Delsarte–Yudin and Cohn–Woo three-point bounds for 46 particles on the sphere S⁴ with the Coulomb repulsion 1/r

N = 46 classical particles lie on the unit sphere in ℝ⁵, and r is the chord between two. The energy E sums 1/r over all 1035 pairs, and E₀ is its minimum.

Bounds are rounded outwards (lower ones down, upper ones up). The percentages that pairs and triples leave or close come from the printed bounds.

With t = x·y = 1 − r²/2, a pair has f(t) = 1/(2 − 2t)^(1/2). The zonal polynomials of S⁴ are P₁ = t, P₂ = (5t² − 1)/4, P₃ = (7t³ − 3t)/4, P₄ = (21t⁴ − 14t² + 1)/8, P₅ = (33t⁵ − 30t³ + 5t)/8, P₆ = (429t⁶ − 495t⁴ + 135t² − 5)/64, … By the addition theorem, each structure factor S_k = 1 + (1/23) Σ_pairs P_k(t) is a sum of squares. For h = Σ c_k P_k,
E = 1058 c₀ − 23 h(1) + Σ_pairs (f − h) + 23 Σ_(k≥1) c_k S_k,
so E₀ ≥ 1058 c₀ − 23 h(1) if h ≤ f and c₁, c₂, … ≥ 0.

Where should h touch f? The uniform moments are ⟨t^j⟩ = 0, 1/5, 0, 3/35, 0, 1/21, … If S₁ to S_m vanished, a particle's 45 partners would have Σ t^j = 46⟨t^j⟩ − 1 = −1, 41/5, −1, 103/35, −1, 25/21, … up to j = m. Rule m, the Gauss or Radau quadrature for these sums, puts w partners at each root t of a polynomial. As f's derivatives are nonnegative, its Hermite interpolant there is an h ≤ f. Each has c_k ≥ 0, and proves E₀ ≥ 23 Σ w f. The last column is the rule's own 1 + Σ w P_(m+1)(t), which no real configuration can make negative. All entries are calculated from the unrounded t and w.
m | polynomial | t (w) | f(t) | lower bound | S_(m+1)
1 | 45t + 1 | −0.022 (45) | 0.6994 | 723.8 | −10
2 | (t + 1)(55t − 9) | −1 (7.19), 0.164 (37.81) | 0.5000, 0.7732 | 755.0 | −11
3 | 50t² + 5t − 9 | −0.477 (21.04), 0.377 (23.96) | 0.5818, 0.8960 | 775.33 | −3.6
4 | (t + 1)(63t² − 8t − 9) | −1 (1.93), −0.320 (23.89), 0.447 (19.18) | 0.5000, 0.6155, 0.9507 | 779.77 | −2.8
5 | 91t³ + 35t² − 29t − 5 | −0.721 (7.44), −0.155 (21.79), 0.491 (15.76) | 0.5390, 0.6579, 0.9915 | 781.544 | 0.52
At m = 6 the rule needs w = −0.92 at t = −1. Rule 5 has S₇ = 4.0, S₈ = 1.4, S₉ = −1.3, S₁₀ = 0.98, S₁₁ = 1.4. Imposing S_k ≥ 0 up to k = 20 gives 781.695.

For an explicit h of degree 5, round the nodes to −0.7, −0.7, −0.2, −0.2, 0.5, 0.5 (doubled where h is tangent). Calculated unrounded and shown to 6 decimals, f's divided differences are
order 0: 0.542326, 0.542326, 0.645497, 0.645497, 1, 1
order 1: 0.159508, 0.206342, 0.268957, 0.506433, 1
order 2: 0.093669, 0.12523, 0.339251, 0.705096
order 3: 0.063122, 0.17835, 0.522637
order 4: 0.096024, 0.286905
order 5: 0.159068
h = 0.542326 + 0.159508(t + 0.7) + 0.093669(t + 0.7)² + 0.063122(t + 0.7)²(t + 0.2) + 0.096024(t + 0.7)²(t + 0.2)² + 0.159068(t + 0.7)²(t + 0.2)²(t − 0.5)
= 0.706388 + 0.346521t + 0.252723t² + 0.266187t³ + 0.302812t⁴ + 0.159068t⁵
= 0.782888 + 0.498475 P₁ + 0.363678 P₂ + 0.23474 P₃ + 0.115357 P₄ + 0.038562 P₅.
Here f − h = (t + 0.7)²(t + 0.2)²(t − 0.5)² f⁽⁶⁾(ξ)/720 ≥ 0, h(1) = 2.0337 and E₀ ≥ 781.52.

Could real particles follow rule 5? Call its shells A, B, C. The polynomials ℓ_a = Σ ℓ_ak P_k that are 1 on shell a and 0 on the others are 0.1804 − 0.4903 P₁ + 1.1662 P₂, 0.4217 − 0.6274 P₁ − 2.1869 P₂, 0.3978 + 1.1177 P₁ + 1.0207 P₂. Sums of their products would be uniform averages, so a pair in shell c, at t, would carry 46 Σ ℓ_ak ℓ_bk P_k(t)/n_k − ℓ_a(1)δ_bc − ℓ_b(1)δ_ac triangles with the other sides a and b, where n_k = 1, 5, 14 counts harmonics. The table uses the unrounded t and ℓ, and takes each triangle on one of its sides.
ab on c | Gram determinant | count
AA on A | −1.309 | −0.023
AB on A | −0.225 | 0.504
AC on A | 0.23 | 5.964
BB on A | 0.397 | 11.851
BC on A | 0.325 | 9.438
CC on A | −0.351 | 0.363
BB on B | 0.92 | 8.949
BC on B | 0.734 | 7.795
CC on B | 0.418 | 4.745
CC on C | 0.513 | 8.033
The count is negative for AA on A. The count is positive, although a negative determinant forbids the triangle, for AB on A and CC on A.

For three distinct particles x, y, z let u = x·y, v = x·z, p = y·z − uv and q = (1 − u²)(1 − v²). The zonal polynomials of the azimuths about x become Q₀ = 1, Q₁ = p, Q₂ = (4p² − q)/3, Q₃ = 2p³ − pq, Q₄ = (16p⁴ − 12p²q + q²)/5, Q₅ = (16p⁵ − 16p³q + 3pq²)/3, … Averaged over triples, M_k[i, j] = 44⟨u^i v^j Q_k⟩ + ⟨u^(i+j) (1 − u²)^k⟩ is positive semidefinite, by the same addition theorem, and the Gram determinant requires q ≥ p². A semidefinite program adds this up to total degree D, and interval arithmetic verifies its bound.
D | moments | nearest shells t (w) with w > 0.06, uncertified | lower bound | seconds
10 | 66 | −0.77 (5), −0.43 (7.4), −0.09 (17.6), 0.5 (15.1) | no gain | 1.2
12 | 101 | −0.77 (5.2), −0.4 (7.7), −0.08 (16.8), 0.03 (0.2), 0.5 (15.1) | 781.698 | 1.9
14 | 146 | …, −0.42 (4.9), −0.29 (4.6), −0.07 (14.9), 0.27 (0.4), 0.5 (14.8) | 781.721 | 5.0
16 | 203 | …, −0.4 (6.9), −0.16 (10.5), 0.01 (7.2), 0.28 (0.4), 0.5 (14.6) | 781.763 | 33

The best of 1000 numerical descents has, numerically, 23 kinds of site, with t from −0.85 to 0.615. Its verified energy gives 781.763 ≤ E₀ ≤ 782.105. Random positions average 828.00, so the correlation energy (the amount that the upper bound saves) is 45.90. Pairs alone leave 0.89% of the correlation energy. Triples close 0% of that at D = 10, 0.7% at D = 12, 6.3% at D = 14 and 16.6% at D = 16, leaving 0.75%.

At D = 16 the gain over pairs (uncertified) falls to 94% without q ≥ p², 93% without M₀, 22% without M₁, 26% without M₂, 21% without M₃, 69% without M₄ and 47% without M₅. These tests don't cover the other constraints. S₁ to S₉ are 0, 0, 0, 0.0033, 0, 0.99, 3.2, 1.2, 0.14 in the relaxed optimum (where 0 means under 10⁻⁴) and 6.8×10⁻⁹, 7.0×10⁻⁵, 0.00056, 0.0094, 0.030, 1.3, 2.8, 0.79, 0.41 in the trial. On the trial, the certificate's slack comes from penalized triangles (27%), M₅ (23%), M₂ (14%), M₄ (13%), M₃ (13%), M₆ (6%) and smaller terms (4%). No pair's slack can exceed the gap, so interval bounds on it show that a ground state has every r ≥ 0.33.